First hole band in a continuum model of twisted bilayer WSe₂ at 4.5°

Take a moiré period of 4.2 nm and a mass of 0.43 mₑ, rounded so that a wave p = (h, j), in reciprocal vectors 60° apart, costs 264|p|² = 264(h² + hj + j²) meV. Summing over g = (1, 0), (−1, 1), (0, −1), and with illustrative couplings, one valley's holes see −30 Σ cos(g·r + 145°) in layer 1 and −30 Σ cos(g·r − 145°) in layer 2. Tunnelling out of layer 2 multiplies by −13 Σ exp(iq·r), over q = (−1/3, −1/3), (2/3, −1/3), (−1/3, 2/3). Bloch vector k has p = k + G + K in layer 1 and k + G − K in layer 2, with K = (1/3, 1/3). G is any reciprocal vector. With bands E₁(k) ≤ E₂(k) ≤ …, bound the first one's width W and the gap Δ = min E₂ − max E₁, and test whether the band is topological.

Bounds not marked as approximate are rounded outwards (lower ones down, upper ones up), scaled squared distances up and margins down. Percentages and bounds on W and Δ come from the printed numbers.

The potential is at least −81.6 and the tunnelling at most 39 in norm, so H ≥ 264|p|² − 120.6. Using that on the waves beyond a cutoff, in the Schur complement, gives a lower matrix to set against Ritz's. At Γ and ±K, combine each wave with its turns by 120°, which takes (1, 0) to (−1, 1), and by 240°, weighted by 1, ωᵐ and ω²ᵐ, with ω = exp(2πi/3). H conserves this rotation index m, and the waves with |p|² ≤ 1/3 give these small matrices:

k | m | layer: diagonal entry | size of coupling | lowest level ≤ | with more waves
Γ | 0 | 1: 88 − 30 cos 145° ≈ 112.57; 2: 88 − 30 cos 145° ≈ 112.57 | 26 | 86.6 | [85.1, 85.2]
Γ | 1 | 1: 88 − 30 cos 265° ≈ 90.61; 2: 88 − 30 cos 265° ≈ 90.61 | 13 | 77.7 | [75.8, 75.9]
Γ | 2 | 1: 88 − 30 cos 25° ≈ 60.81; 2: 88 − 30 cos 25° ≈ 60.81 | 13 | 47.9 | [46.2, 46.3]
K | 0 | 1: 88 − 30 cos 145° ≈ 112.57; 2: 0 | 13√3 | −4.3 | [−8.9, −8.8]
K | 1 | 1: 88 − 30 cos 25° ≈ 60.81 | – | 60.9 | [56.0, 56.1]
K | 2 | 1: 88 − 30 cos 265° ≈ 90.61 | – | 90.7 | [87.8, 87.9]

Inversion with the layers swapped gives −K the levels of K, with the same m. In the whole zone |k| ≤ 1/√3, and one lower matrix serves for all levels below 69 if the omitted waves lie higher:

waves | omitted waves at least | upper − lower for E₁ and E₂ at the corners
24 | 264(√(13/3) − 1/√3)² − 120.6 ≈ 477 | up to about 0.38
42 | 264(√(19/3) − 1/√3)² − 120.6 ≈ 872 | up to about 0.0037

The symmetry k → −k, the rotations and a mirror with complex conjugation leave 1/12 of the zone, a triangle with corners Γ = (0, 0), M = (1/2, 0) and K = (1/3, 1/3). Cut it into cells, and let μ ≤ E₁ be the lower matrix's least eigenvalue. For any point c, μ − 264|k − c|² is concave in k, so its least value at the corners bounds the whole cell. With rounded entries, four triangles give E₁ ≥ −9.1:

corners | μ there | c | 264 × squared distance to c | least difference
Γ, M, (1/6, 1/6) | 46.2, 4.8, 10.9 | (0.38, 0.05) | 43.8, 2.9, 9.1 | 1.8
(1/6, 1/6), (1/3, 1/12), K | 10.9, 5.0, −8.9 | (0.33, 0.31) | 18.7, 13.4, 0.2 | −9.1
(1/3, 1/12), (5/12, 1/6), K | 5.0, −4.1, −8.9 | (0.33, 0.31) | 13.4, 4.2, 0.2 | −9.1
(1/3, 1/12), M, (5/12, 1/6) | 5.0, 4.8, −4.1 | (5/12, 1/6) | 5.5, 5.5, 0 | −4.1

From above, freeze each cell's lowest state at its centre. Its energy is convex in k, so the corners prove E₁ ≤ 57.8:

corners | frozen state's energy there
Γ, (1/4, 0), (1/12, 1/12) | 57.8, 24.6, 34.8
(1/12, 1/12), (1/4, 0), (1/6, 1/6) | 34.4, 23.5, 12.3
(1/6, 1/6), M, K | 11.9, 10.9, −7.6
(1/4, 0), M, (1/6, 1/6) | 22.3, 7.6, 14.4

E₂ is bounded from below like E₁, after adding to the lower matrix a large multiple of the projector on the centre's lowest state, which has rank one. Conversely, E₁ ≤ −8.81 at K, E₁ ≥ 46.25 at Γ and E₂ ≤ 21.86 at M, so Δ ≤ −24.39 and W ≥ 55.06. The slack is the distance to that, as a share of it. Now bisect the worst cell repeatedly, each half keeping its parent's bound if that is better. Here the corner values and distances aren't rounded.

triangles, at most | min E₁ ≥ | max E₁ ≤ | min E₂ ≥ | W ≤ | slack | time
4 | −9.0 | 57.8 | 17.0 | 66.8 | 21% | 94 ms
16 | −8.92 | 46.27 | 21.75 | 55.19 | 0.24% | 0.3 s

So 55.06 ≤ W ≤ 55.19 and −24.52 ≤ Δ ≤ −24.39 meV. The bands overlap in energy, so these bounds don't show that band 1 is separate, or decide its Chern number.

As the tunnelling varies from its 13 meV, these are the lowest state's m and the least margin by which it lies below the next:

tunnelling | Γ | K | −K
2 | 2, by 3.2 | 0, by 62 | 0, by 62
5 | 2, by 8.0 | 0, by 62 | 0, by 62
12 | 2, by 19 | 0, by 64 | 0, by 64
30 | 2, by 21 | 0, by 73 | 0, by 73